A donor in a prolate valley and a magnetic field

The masses along x, y and z are 1, 1 and 5. In effective atomic units H = ½(p_x + A_x)² + ½(p_y + A_y)² + 0.1p_z² − 1/r, with A = 0.025(−y, x, 0) for a field B = 0.05. Enclose E, the second level with L_z = m = −1 and odd parity under z → −z, in the 3D continuum.

Bounds are rounded outwards (lower ones down, upper ones up). Gaps and percentages come from the printed numbers.

Without the attraction the spectrum starts at E₀ = 0.025, the lowest Landau level.

Lowering every inverse mass to 0.2 and dropping the harmonic term leaves a Coulomb level with n = 4, so E ≥ −1/(2·0.2·4²) − 0.025 ≥ −0.18125.

To prove E ≥ ε, show that H − ε has at most one negative eigenvalue. For a share t of the kinetic energy, write H − ε = [t(p² + λ²)/2 − 1/r] + W. The bracket is diagonal in the Sturmians, which are Coulomb functions with the common exponent λ and ⟨1/r⟩ = 1. Its entries are tλn − 1, with n = radial nodes + ℓ + 1, so only the first few are negative. W is a sum of squares ‖Xψ‖². Projecting each Xψ on a few Sturmians can only lower it, and leaves a finite matrix (Bazley–Fox).

Take t = 0.2, λ = 1.05 and ε = −0.09526, so that W = 0.4|p_x − ip_y − 0.025i(x − iy)|² + 0.0000625(x² + y²) + 0.00001 in this sector, where |X|² means X†X. Drop the last term, which is positive. Let c₁ to c₈ be ψ's coefficients on (nℓ) = 3d, 4d, 5d, 5g, 6d, 6g, 7d, 7g. The bracket is nonnegative on all others, and on these it gives
  −0.37c₁² − 0.16c₂² + 0.05c₃² + 0.05c₄² + 0.26c₅² + 0.26c₆² + 0.47c₇² + 0.47c₈².
Projected on n ≤ 5, the term in |p_x − ip_y − 0.025i(x − iy)|² adds
  0.5909(c₁ + 0.4551c₂ − 0.2317c₃ + 0.6259c₄ − 0.1537c₅ + 0.2112c₆ + 0.008615c₇ − 0.01065c₈)²
  + 0.4874(c₂ + 0.2211c₃ − 0.08581c₄ − 0.5016c₅ + 0.6976c₆ + 0.02588c₇ − 0.03198c₈)².
The term in x² + y² adds
  0.001296(c₁ − (√6/2)c₂ + (√21/7)c₃ − (5√14/28)c₄ − (√14/28)c₅ + (√35/28)c₆)²
  + 0.001944(c₂ − (3√14/7)c₃ + (5√21/63)c₄ + (3√21/14)c₅ − 0.7476c₆ − (√21/21)c₇ + 0.2697c₈)²
  + 8.422e-4(c₃ − (31√6/52)c₅ + (3√6/13)c₇)²
  + 9.748e-4(c₄ − (7√10/26)c₆ + (2√55/65)c₈)²
  + 1.962e-4(c₅ − 0.6667c₇)²
  + 6.282e-4(c₆ − (√22/11)c₈)².
The sum has the diagonal 0.222, 0.454, 0.112, 0.287, 0.400, 0.526, 0.471, 0.471. Eliminating c₈ down to c₁ gives the pivots 0.471, 0.471, 0.525, 0.331, 0.282, 0.069, 0.061, −0.318. With only one negative pivot, E ≥ −0.09526.

Now every square is projected on n ≤ N + 1 and ℓ ≤ max ℓ + 1. The upper bound is Rayleigh–Ritz's on n ≤ N, with its own λ, and both are checked in interval arithmetic.
N | max ℓ | functions | λ | t | lower | upper | gap/binding | seconds, given λ
4 | 3 | 2 | 1 | 0.2 | −0.090 | −0.042 | 0.53 | 0.1
5 | 4 | 4 | 0.95 | 0.2 | −0.078 | −0.0590 | 0.21 | 0.07
7 | 6 | 9 | 0.95 | 0.18 | −0.0674 | −0.0646 | 0.031 | 0.06
9 | 8 | 16 | 1.2 | 0.118 | −0.06626 | −0.06586 | 0.0044 | 0.07
12 | 11 | 30 | 1.2 | 0.11 | −0.066105 | −0.066060 | 4.9e-4 | 0.07
16 | 15 | 56 | 1.5 | 0.077 | −0.06609063 | −0.06608986 | 8.5e-6 | 0.1
22 | 19 | 108 | 1.5 | 0.077 | −0.066090338 | −0.066090326 | 1.3e-7 | 0.09
The binding energy obeys 0.091090326 ≤ E₀ − E ≤ 0.091090338, and relative gaps use its lower end. The earlier lower bounds fall short of the best upper one by 126% (heaviest mass) and 32% (the worked projection).

At N = 12 and ε = −0.066105, W = 0.445|p_x − ip_y − 0.025i(x − iy)|² + 0.000034375(x² + y²) + 0.045p_z² + 0.006405. Without the term in |p_x − ip_y − 0.025i(x − iy)|², the bound is −0.20; without x² + y², the bound is −0.0678; without p_z², the bound is −0.085.

Keeping only the lowest angular momenta, at N = 12 and the same λ, with t searched afresh:
max ℓ | its weight in ψ at N = 22 (uncertified) | lower | upper
2 | 0.7612 | −0.098 | −0.045
4 | 0.1791 | −0.0736 | −0.0605
6 | 0.0508 | −0.06695 | −0.0648
8 | 0.0079 | −0.066186 | −0.06589

The best Ritz function's moments (uncertified) are ⟨1/r⟩ ≈ 0.140, ⟨x² + y²⟩ ≈ 46.0, ⟨z²⟩ ≈ 37.0, ⟨p_x² + p_y²⟩ ≈ 0.110 and ⟨p_z²⟩ ≈ 0.294.

Other levels, bounded the same way:
sector | level | lower | upper | level − E ≥ | ≤
m = 0, even in z | 1 | −0.790748 | −0.790733 | −0.724658 | −0.724642
m = 0, odd in z | 1 | −0.292088 | −0.292086 | −0.225998 | −0.225995
m = −1, even in z | 1 | −0.181165 | −0.181145 | −0.115075 | −0.115054
m = −1, odd in z | 1 | −0.114050 | −0.114039 | −0.047960 | −0.047948

Varying B:
B | E₀ | binding at least | at most
0.015 | 0.0075 | 0.072165 | 0.072166
0.035 | 0.0175 | 0.084130 | 0.084131
0.05 | 0.025 | 0.091090 | 0.091091
0.07 | 0.035 | 0.098830 | 0.098831